Spin conditions in density-matrix bounds: CoSi, (11e, 9o)

The bond length is set to 2.10 Å. H is the Coulomb Hamiltonian of 11 electrons in the 9 natural orbitals of a CASSCF/cc-pVTZ solution, averaged equally over ⁴B₂ and ²A₂, with 15 inner orbitals (9 a₁, 3 b₁, 3 b₂) kept full. This finite model is defined by its integrals in double precision, and its lower bounds say nothing about the continuum.

Orbitals (C2v labels; main atomic weights):
1 (a₁): Co 3d
2 (a₁): σ; Si 3p 55%, Co 4s 29%
3 (b₁): π; Co 3d 82%, Si 3p 17%
4 (b₂): π; Co 3d 72%, Si 3p 26%
5 (a₁): on Co; Co 3d 83%, Co 4s 14%
6 (a₂): Co 3dδ
7 (b₁): π*; Si 3p 76%, Co 3d 18%
8 (b₂): π*; Si 3p 65%, Co 3d 27%
9 (a₁): σ*; Co 4s 47%, Si 3p 40%

The determinant Φ with occupations |222211100⟩ and unpaired spins up lies at −1670.0868 hartree. E is H's lowest quartet eigenvalue, in millihartree (mEh) from there, and −E will be called the correlation energy. How much does each way of imposing the spin tighten the lower bound, and can the bounds order the quartet and the doublet of this H?

Energy bounds are rounded outwards (lower ones down, upper ones up). The gaps and percentages that follow come from the printed numbers.

⟨H⟩ is linear in the one- and two-electron density matrices (the moments), so its minimum under conditions that every state obeys is a lower bound, here certified in interval arithmetic. The minimizing moments are called the optimum. With annihilators a, occupations n = a†a and their total N, ⟨B†B⟩ ≥ 0 for any linear combination B of monomials aa (D), a†a† (Q) or a†a (G). For aaa (T1) or a†aa (T2), the three-electron terms cancel in ⟨B†B + BB†⟩ ≥ 0. T2′ is ⟨B†B + CC†⟩ ≥ 0, where C is of type a†aa and B adds single annihilators to it.

Full CI (950 ⁴B₂ functions) gives a state Ψ with the leading weights |222211100⟩ 0.609, |222111110⟩ 0.101, |222011120⟩ 0.065, |212211101⟩ 0.037, |221111210⟩ 0.032, |202211102⟩ 0.024 and occupations 1.980, 1.816, 1.899, 1.600, 1.022, 1.007, 1.096, 0.398, 0.182. Another quartet lies only about 2.4 mEh higher, so an optimum may resemble a mixture of states more than Ψ. Ψ proves E ≤ −194.97 and is numerically exact, so a lower bound's gap to that is its own slack. The lowest doublet (²A₂, led by |222221000⟩ 0.458, |221221100⟩ 0.154) is at most −221.79, the lowest sextet (⁶B₂, led by |222111110⟩ 0.708, |221111210⟩ 0.084) is at most −159.3 and the lowest octet (⁸B₂, led by |212111111⟩ 0.843, |211111211⟩ 0.134) is at most −100.7.

With only ⟨X(N − 11)⟩ = 0, for X = 1 or a†a, every spin is admitted, so the doublet caps the bound at −221.79. ⟨X(S_z − 3/2)⟩ = 0 admits every S ≥ 3/2. ⟨S²⟩ = 15/4 on spin-averaged moments admits mixtures, such as 5/8 doublet and 3/8 sextet (5/8×3/4 + 3/8×35/4 = 15/4). Those trial states give 5/8×(−221.79) + 3/8×(−159.3) ≈ −198.4, which is close to E. One can also fix ⟨S²⟩ together with any S_z of the quartet. In the top component, S_z = 3/2, which is Ψ's and has 7 ↑ and 4 ↓ electrons, ⟨S₋S₊⟩ = 15/4 − 3/2×5/2 = 0, so ⟨XS₊⟩ = 0 as well.

Lower bounds on E, with gaps over the correlation energy (– was not run):
imposed | moments | DQG | DQG+T1 | DQG+T1+T2′ | seconds | ⟨S²⟩ at DQG
no spin | 498 | −270.1 (39%) | −261.3 (34%) | −234.1 (20%) | 0.4/1.1/7.2 | 0.99
S², averaged | 498 | −261.2 (34%) | −249.6 (28%) | −225.9 (16%) | 0.3/0.7/5.0 | 3.75
S_z = 3/2 alone | 1,279 | −236.8 (21%) | −224.7 (15%) | – | 1.9/3.6 | 4.32
S², S_z = 1/2 | 1,279 | −259.7 (33%) | −247.4 (27%) | – | 1.8/3.4 | 3.75
S², S_z = 3/2, S₊ | 1,279 | −235.3 (21%) | −220.2 (13%) | −201.84 (3.5%) | 1.8/4.1/34 | 3.75

The top component closes 39% of the averaged DQG gap. In a true quartet, the projection theorem gives that component's n↑, n↓ = n/2 ± 2/5 ⟨s·S⟩ for an orbital with occupation n and spin s. At the DQG optima (uncertified):
orbital | n↑, n↓ in Ψ | top component | averaged n | averaged ⟨s·S⟩ | implied n↑, n↓
1 | 0.995, 0.985 | 0.977, 0.732 | 1.771 | 0.376 | 1.036, 0.735
2 | 0.934, 0.882 | 0.925, 0.833 | 1.781 | 0.157 | 0.953, 0.828
3 | 0.990, 0.908 | 0.953, 0.632 | 1.615 | 0.300 | 0.928, 0.688
4 | 0.866, 0.734 | 0.896, 0.680 | 1.639 | 0.186 | 0.894, 0.745
5 | 0.935, 0.087 | 0.947, 0.508 | 1.586 | 0.551 | 1.013, 0.573
6 | 0.947, 0.060 | 0.945, 0.277 | 1.160 | 0.950 | 0.960, 0.200
7 | 0.966, 0.129 | 0.762, 0.117 | 0.684 | 0.760 | 0.646, 0.038
8 | 0.247, 0.151 | 0.432, 0.142 | 0.540 | 0.482 | 0.463, 0.077
9 | 0.118, 0.064 | 0.162, 0.079 | 0.224 | −0.013 | 0.107, 0.117
No quartet has n₁↑ = 1.036 or n₅↑ = 1.013.

With S_z = 3/2 alone, the DQG optimum breaks ⟨XS₊⟩ = 0 for X = a†₇↓a₇↑.
term of XS₊ | Ψ | that optimum
a†₁↑a†₇↓a₇↑a₁↓ | 0.000 | 0.015
a†₂↑a†₇↓a₇↑a₂↓ | 0.008 | 0.013
a†₃↑a†₇↓a₇↑a₃↓ | 0.000 | −0.008
a†₄↑a†₇↓a₇↑a₄↓ | 0.015 | 0.019
a†₅↑a†₇↓a₇↑a₅↓ | −0.038 | 0.013
a†₆↑a†₇↓a₇↑a₆↓ | −0.037 | −0.015
n₇↓ − n₇↑n₇↓ | 0.032 | 0.072
a†₇↓a†₈↑a₈↓a₇↑ | 0.018 | 0.033
a†₇↓a†₉↑a₉↓a₇↑ | 0.002 | −0.001
sum | 0.000 | 0.141

Even in the top component, the DQG optimum violates T1, for example on orbitals 3 [π] and 7 [π*]. For B = a₇↓a₇↑a₃↓ (braces are anticommutators), {B†, B} = n₃↓n₇↑n₇↓ + (1−n₃↓)(1−n₇↑)(1−n₇↓) = 1 − n₃↓ − n₇↑ − n₇↓ + n₃↓n₇↑ + n₃↓n₇↓ + n₇↑n₇↓ has the mean 0.012 in Ψ, but −0.021 in that optimum. Alone, this inequality gains next to nothing.

There too, the DQG optimum violates T2, for example on orbitals 3, 4 [π], 5 [on Co], 6 [Co 3dδ] and 7, 8 [π*]. Take B₁ = a†₇↑a₆↓a₃↓, B₂ = a†₈↑a₆↓a₄↓ and B₃ = a†₈↑a₅↓a₃↓.
rounded mean of | Ψ | DQG
{B₁†, B₁} = n₃↓n₆↓(1−n₇↑) + (1−n₃↓)(1−n₆↓)n₇↑ = n₇↑ + n₃↓n₆↓ − n₃↓n₇↑ − n₆↓n₇↑ | 0.082 | 0.249
{B₂†, B₂} = n₄↓n₆↓(1−n₈↑) + (1−n₄↓)(1−n₆↓)n₈↑ | 0.181 | 0.195
{B₃†, B₃} = n₃↓n₅↓(1−n₈↑) + (1−n₃↓)(1−n₅↓)n₈↑ | 0.053 | 0.037
{B₁†, B₂} = −[n₆↓ + (1−n₆↓)]a†₃↓a†₈↑a₇↑a₄↓ = −a†₃↓a†₈↑a₇↑a₄↓ | −0.021 | −0.164
{B₁†, B₃} = −[n₃↓ + (1−n₃↓)]a†₆↓a†₈↑a₇↑a₅↓ = −a†₆↓a†₈↑a₇↑a₅↓ | −0.001 | −0.076
{B₂†, B₃} = [(1−n₈↑) + n₈↑]a†₄↓a†₆↓a₅↓a₃↓ = a†₄↓a†₆↓a₅↓a₃↓ | 0.003 | −0.031
For B = B₁ + B₂ + B₃, the last column gives ⟨B†B + BB†⟩ = 0.249 + 0.195 + 0.037 − 2×0.164 − 2×0.076 − 2×0.031 = −0.061, against 0.278 in Ψ. Alone, this 3×3 block gains next to nothing.

With averaged moments, the DQG optimum violates T1, for example on orbitals 3 [π] and 7 [π*]. For B = a₇↓a₇↑a₃↑, {B†, B} = n₃↑n₇↑n₇↓ + (1−n₃↑)(1−n₇↑)(1−n₇↓) = 1 − n₃↑ − n₇↑ − n₇↓ + n₃↑n₇↑ + n₃↑n₇↓ + n₇↑n₇↓ has the mean 0.050 in the averaged Ψ, but −0.029 in that optimum.

The doublet is bounded with averaged moments and ⟨S²⟩ = 3/4. With the top component's bounds and the two trial energies, that encloses its height above the quartet.
conditions | doublet ≥ | at least | at most
DQG | −270.0 | −270.0 − (−194.97) = −75.03 | −221.79 − (−235.3) = 13.51
DQG+T1 | −261.3 | −261.3 − (−194.97) = −66.33 | −221.79 − (−220.2) = −1.59
DQG+T1+T2′ | −233.70 | −233.70 − (−194.97) = −38.73 | −221.79 − (−201.84) = −19.95
DQG+T1 proves that the doublet is the lower of the two in these orbitals, and the last rung pins the splitting to a width of 18.78, or 70% of the trial energies' difference.